Cutting dibenz[a,c]anthracene into fragments: lower bounds in the Hubbard model

The molecule is C₂₂H₁₄, with the SMILES c1ccc2cc3c4ccccc4c4ccccc4c3cc2c1. Its 22 carbons, numbered in that order, have one π orbital each, and the 26 bonds are 1–2–…–22, 1–22, 4–21, 6–19, 7–12 and 13–18. The Hamiltonian is H = −t Σ hᵢⱼ + U Σ nᵢ↑nᵢ↓, where hᵢⱼ = Σσ (c†ᵢσ cⱼσ + h.c.) hops along a bond. Here t = 1 and U = 4, so energies are in units of t.

We bound E₀, the lowest energy of this finite lattice model with 22 π electrons, using interacting pieces of at most six atoms.

Bounds are rounded outwards (lower ones down, upper ones up, after a tiny safety margin that can shift even round values), unless marked “about”. Gaps and percentages come from the printed numbers.

From above, the best determinant found, which breaks spin symmetry with |n↑ − n↓| up to 0.77, gives −11.975 and a matrix-product state of bond dimension 300 gives E₀ ≤ −14.626, with a hopping energy of −25.1. For a lower bound, put xᵢ = nᵢ − 1 and qᵢ = xᵢ²/2. Since Σxᵢ = 0, the on-site terms equal 4Σqᵢ. If H is cut into pieces, E₀ is at least the sum of their lowest eigenvalues, each taken over all electron numbers N and spins S (Anderson's bound).

Start with the hexagons. Each term is shared equally among those of the five pieces that contain it. Like pieces share a row.

piece | how many | N, S | energy ≥
−(h₁₂ + h₁,₂₂ + h₂₃ + h₃₄ + h₂₁,₂₂) − (1/2)h₄,₂₁ + 4(q₁ + q₂ + q₃ + q₂₂) + 2(q₄ + q₂₁) | 3 | 6, 0 | −3.688
−(h₄₅ + h₅₆ + h₁₉,₂₀ + h₂₀,₂₁) − (1/2)(h₄,₂₁ + h₆,₁₉) + 2(q₄ + q₆ + q₁₉ + q₂₁) + 4(q₅ + q₂₀) | 1 | 6, 0 | −3.634
−(h₆₇ + h₁₂,₁₃ + h₁₈,₁₉) − (1/2)(h₆,₁₉ + h₇,₁₂ + h₁₃,₁₈) + 2(q₆ + q₇ + q₁₂ + q₁₃ + q₁₈ + q₁₉) | 1 | 6, 0 | −4.060

So E₀ ≥ −3×3.688 − 3.634 − 4.060 = −18.758. The pieces' ground states disagree: ⟨h₆,₁₉⟩ is 0.52 in {6, 7, 12, 13, 18, 19} but 0.97 in {4, 5, 6, 19, 20, 21} (the symmetry-averaged trial state has 0.90), and ⟨q₇⟩ is 0.130 in {7, 8, 9, 10, 11, 12} but 0.152 in {6, 7, 12, 13, 18, 19} (the trial state has 0.133). Moving a little of a term to the piece where it contributes the higher energy raises the sum.

The next table tunes the shares, then adds a free-electron piece that spans the whole graph (its minimum is −Σ|one-electron levels|), and then lets overlapping pieces trade terms Sᵢ·Sⱼ, xᵢxⱼ and longer hops that cancel in the sum.

pieces | how many | atoms in each | equal | tuned | free piece | trades | gap/hopping energy | seconds
bonds | 26 | 2 | −34.55 | −34.47 | −25.90 | −25.90 | 45% | 2.5
stars (an atom and its neighbours) | 22 | 3–4 | −20.51 | −17.87 | −17.87 | −17.82 | 13% | 3.1
connected triples | 38 | 3 | −22.68 | −20.73 | −20.17 | −20.15 | 22% | 6.6
hexagons | 5 | 6 | −18.76 | −18.61 | −18.29 | −18.19 | 14% | 7.3
connected sets of four | 65 | 4 | −22.51 | −17.45 | −17.45 | −16.85 | 8.9% | 48
bonds with all their neighbours | 26 | 4–6 | −20.06 | −17.01 | −17.01 | −16.32 | 6.7% | 53

For the bonds with all their neighbours, the three steps remove 56%, 0% and 13% of the equal shares' gap. The stars end above the hexagons, although the latter have up to six atoms. Without the free piece, the tuned bonds do worse than simply dropping U, which gives about −30.94.

Here is a whole certificate on the bonds with all their neighbours, with the shares from the column “tuned” rounded. One piece is left with no terms. Copies are images under the twofold symmetry of H. A piece's slack is its mean in the symmetry-averaged trial state less its bound.

piece | copies | N, S | energy ≥ | slack
−0.3h₁₂ − 0.55h₂₃ − 0.15h₃₄ + 0.4q₁ + 2.05q₂ + 1.6q₃ − 0.1q₄ | 2 | 4, 0 | −0.695 | 0.079
−0.4h₁₂ − 0.2(h₁,₂₂ + h₂₃) + 1.35(q₁ + q₂) + 0.2(q₃ + q₂₂) | 1 | 4, 0 | −0.558 | 0.063
−0.25(h₁,₂₂ + h₄,₂₁) − 0.4h₂₀,₂₁ − 0.55h₂₁,₂₂ + 0.2q₁ − 0.05q₄ + 0.5q₂₀ + 2.15q₂₁ + 1.95q₂₂ | 2 | 4, 0 or 6, 0 | −0.931 | 0.137
−0.3h₃₄ − 0.5h₄₅ − 0.25h₄,₂₁ − 0.2h₅₆ + 0.25q₃ + 2q₄ + 1.9q₅ + 0.05q₆ | 2 | 5, 1/2 | −0.779 | 0.127
−0.1h₄₅ − 0.3h₅₆ − 0.15(h₆₇ + h₆,₁₉) + 0.9q₅ + 1.05q₆ + 0.05(q₇ + q₁₉) | 2 | 5, 1/2 | −0.474 | 0.077
−0.35h₅₆ − 0.5h₆₇ − 0.25h₆,₁₉ − 0.2(h₇₈ + h₇,₁₂) + 0.5q₅ + 2q₆ + 1.65q₇ + 0.1q₈ + 0.05q₁₂ − 0.05q₁₉ | 2 | 6, 0 | −0.940 | 0.161
−0.15(h₅₆ + h₁₉,₂₀) − 0.1(h₆₇ + h₁₈,₁₉) − 0.2h₆,₁₉ + 0.2(q₅ + q₂₀) + 0.95(q₆ + q₁₉) | 1 | 6, 0 | −0.408 | 0.069
−0.15(h₆₇ + h₇,₁₂) − 0.4h₇₈ − 0.2h₈₉ + 1.35q₇ + 1.5q₈ + 0.25q₉ + 0.05q₁₂ | 2 | 5, 1/2 | −0.566 | 0.088
−0.1h₆₇ − 0.15(h₇₈ + h₁₂,₁₃) − 0.3h₇,₁₂ − 0.2h₁₁,₁₂ − 0.05q₆ + 1.1q₇ + 0.15(q₈ + q₁₁) + 1.2q₁₂ + 0.05q₁₃ | 2 | 5, 1/2 or 7, 1/2 | −0.565 | 0.096
−0.25h₇₈ − 0.8h₈₉ − 0.5h₉,₁₀ − 0.2q₇ + 2.25q₈ + 3.05q₉ + 0.65q₁₀ | 2 | 4, 0 | −1.112 | 0.125
−0.2(h₇,₁₂ + h₁₀,₁₁ + h₁₂,₁₃) − 0.4h₁₁,₁₂ + 0.05(q₇ + q₁₃) + 0.2q₁₀ + 1.4q₁₁ + 1.45q₁₂ | 2 | 5, 1/2 | −0.659 | 0.100
−0.15(h₇,₁₂ + h₁₃,₁₈) − 0.2(h₁₁,₁₂ + h₁₃,₁₄) − 0.3h₁₂,₁₃ + 0.15(q₁₁ + q₁₄) + 1.35(q₁₂ + q₁₃) | 1 | 6, 0 | −0.607 | 0.107
0.05q₉ + 0.1q₁₀ | 2 | 2, 0 or 2, 1 | −0.001 | 0.018
−0.5h₉,₁₀ − 0.8h₁₀,₁₁ − 0.2h₁₁,₁₂ + 0.65q₉ + 3.05q₁₀ + 2.3q₁₁ − 0.2q₁₂ | 2 | 3, 1/2 or 5, 1/2 | −1.065 | 0.133

So E₀ ≥ −2×0.695 − 0.558 − 2×0.931 − 2×0.779 − 2×0.474 − 2×0.940 − 0.408 − 2×0.566 − 2×0.565 − 2×1.112 − 2×0.659 − 0.607 − 2×0.001 − 2×1.065 = −17.147. The slacks of all copies add up to 2.521, which is this certificate's gap, and 13% of that lies in the piece on {5, 6, 7, 8, 12, 19} and its image. The best entry in the table of all the cuts gives −16.32 ≤ E₀ ≤ −14.626.